The order of the low levels of BeH₂⁴⁺ (isosceles triangle with apex angle 90°, R = 0.8 bohr)

Two electrons move in the continuum around fixed nuclei: Be and H(2) are each a distance R from H(1), at an angle of 90°, where R = 0.8. In atomic units Ĥ = h₁ + h₂ + 1/r₁₂, with h = −∇²/2 − 4/r_Be − 1/r_H(1) − 1/r_H(2). Energies omit the nuclear repulsion, 1/0.8 + 4/0.8 + 4/1.131 ≈ 9.79. The point group is Cs, with Be at (0.30, 0, 0), H(1) at (−0.42, −0.36, 0) and H(2) at (−0.78, 0.36, 0). Levels are numbered 1¹A′, 2¹A′, … in each sector. How much of their order can be proved?

Bounds are rounded outwards (lower ones down, upper ones up). Gaps come from the printed numbers.

The states of h below −1.45 are counted by the eigenvalues above 1 of its Birman–Schwinger kernel. Expanding that in 1518 Sturmians, with a bound on the rest, shows that eigenvalue number 15 is at most 0.919, so there are only 14: 10×a′ + 4×a″. Gaussian orbitals |i⟩ approximate those, and 11×a′ + 4×a″ more allow for correlation. Bounds on their residuals prove h ≥ Σ eᵢ|i⟩⟨i| − 1.45(1 − P), where P projects on all 29. These are the main ones used below, with their radius about the centre of charge, their mean inverse distance from each kind of centre (which shows where they sit) and their e:

orbital | √⟨r²⟩ | ⟨1/r_Be⟩ | ⟨1/r_H(1)⟩ | ⟨1/r_H(2)⟩ | e
1a′ | 0.506 | 3.97 | 1.31 | 0.91 | −10.172
2a′ | 0.950 | 1.30 | 1.71 | 1.52 | −4.762
3a′ | 1.11 | 1.14 | 1.11 | 0.97 | −3.784
1a″ | 1.14 | 1.15 | 0.95 | 0.80 | −3.608
4a′ | 1.5 | 1.11 | 0.70 | 0.58 | −3.194
5a′ | 1.8 | 0.77 | 0.77 | 0.93 | −2.213

Without repulsion a configuration has its bare energy, the sum of its e. A state with an electron outside P is only known to lie above −10.172 − 1.45 = −11.622, a ceiling on every bound from these orbitals. Bazley's projection restores part of the repulsion: by Cauchy–Schwarz, 1/r₁₂ is at least the operator that is (Q r₁₂ Q)⁻¹ on a set Q of configurations and 0 elsewhere, so that replacement lowers every level. Here Q holds all 841 products, and the true Ĥ in the same space gives upper bounds (11 s). Each gap is relative to the level's distance below the one-electron ion at −10.171.

level | leading configuration (uncertified) | its bare energy | lower | upper | gap
1¹A′ | (1a′)² 98% | −10.172 − 10.172 = −20.344 | −18.157 | −18.005 | 1.9%
1³A′ | 1a′ 2a′ 98% | −10.172 − 4.762 = −14.934 | −13.956 | −13.943 | 0.34%
2¹A′ | 1a′ 2a′ 96% | −10.172 − 4.762 = −14.934 | −13.757 | −13.702 | 1.6%
2³A′ | 1a′ 3a′ 97% | −10.172 − 3.784 = −13.956 | −12.995 | −12.984 | 0.39%
3¹A′ | 1a′ 3a′ 95% | −10.172 − 3.784 = −13.956 | −12.889 | −12.858 | 1.2%
1³A″ | 1a′ 1a″ 97% | −10.172 − 3.608 = −13.780 | −12.827 | −12.813 | 0.53%
1¹A″ | 1a′ 1a″ 94% | −10.172 − 3.608 = −13.780 | −12.727 | −12.694 | 1.3%
3³A′ | 1a′ 4a′ 97% | −10.172 − 3.194 = −13.366 | −12.543 | −12.533 | 0.42%
4¹A′ | 1a′ 4a′ 93% | −10.172 − 3.194 = −13.366 | −12.437 | −12.406 | 1.4%
4³A′ | 1a′ 5a′ 78% | −10.172 − 2.213 = −12.385 | −11.763 | −11.731 | 2.1%

The same calculation puts every other level at −11.712 or above, so exactly 5·1 + 5·3 = 20 states lie lower, counting each level's spin and spatial degeneracy. The proved order is 1¹A′ < 1³A′ < 2¹A′ < 2³A′ < 3¹A′ < 1³A″ < 1¹A″ < 3³A′ < 4¹A′ < 4³A′.

Separate Temple–Lehmann bounds with correlated Gaussians narrow 1¹A′ to [−18.0137272, −18.0137114], 1³A′ to [−13.946316, −13.945767], 2¹A′ to [−13.7136, −13.7082], 3¹A′ to [−12.876, −12.862], 1³A″ to [−12.816348, −12.815854] and 4¹A′ to [−12.424, −12.410].

Where one configuration makes up at least half of both a triplet and a singlet of the same symmetry, the best of these enclosures test Hund's rule. The means are those of the pure configuration in each spin:

configuration | levels | ⟨r₁₂⟩ | ⟨1/r₁₂⟩ | singlet − triplet | lower level
1a′ 2a′ | 1³A′, 2¹A′ | 1.14, 1.04 | 1.02, 1.31 | [0.232167, 0.238116] | triplet
1a′ 3a′ | 2³A′, 3¹A′ | 1.17, 1.08 | 1.02, 1.20 | [0.108, 0.133] | triplet
1a′ 1a″ | 1³A″, 1¹A″ | 1.17, 1.09 | 1.02, 1.20 | [0.088854, 0.122348] | triplet
1a′ 4a′ | 3³A′, 4¹A′ | 1.36, 1.32 | 0.874, 1.06 | [0.109, 0.133] | triplet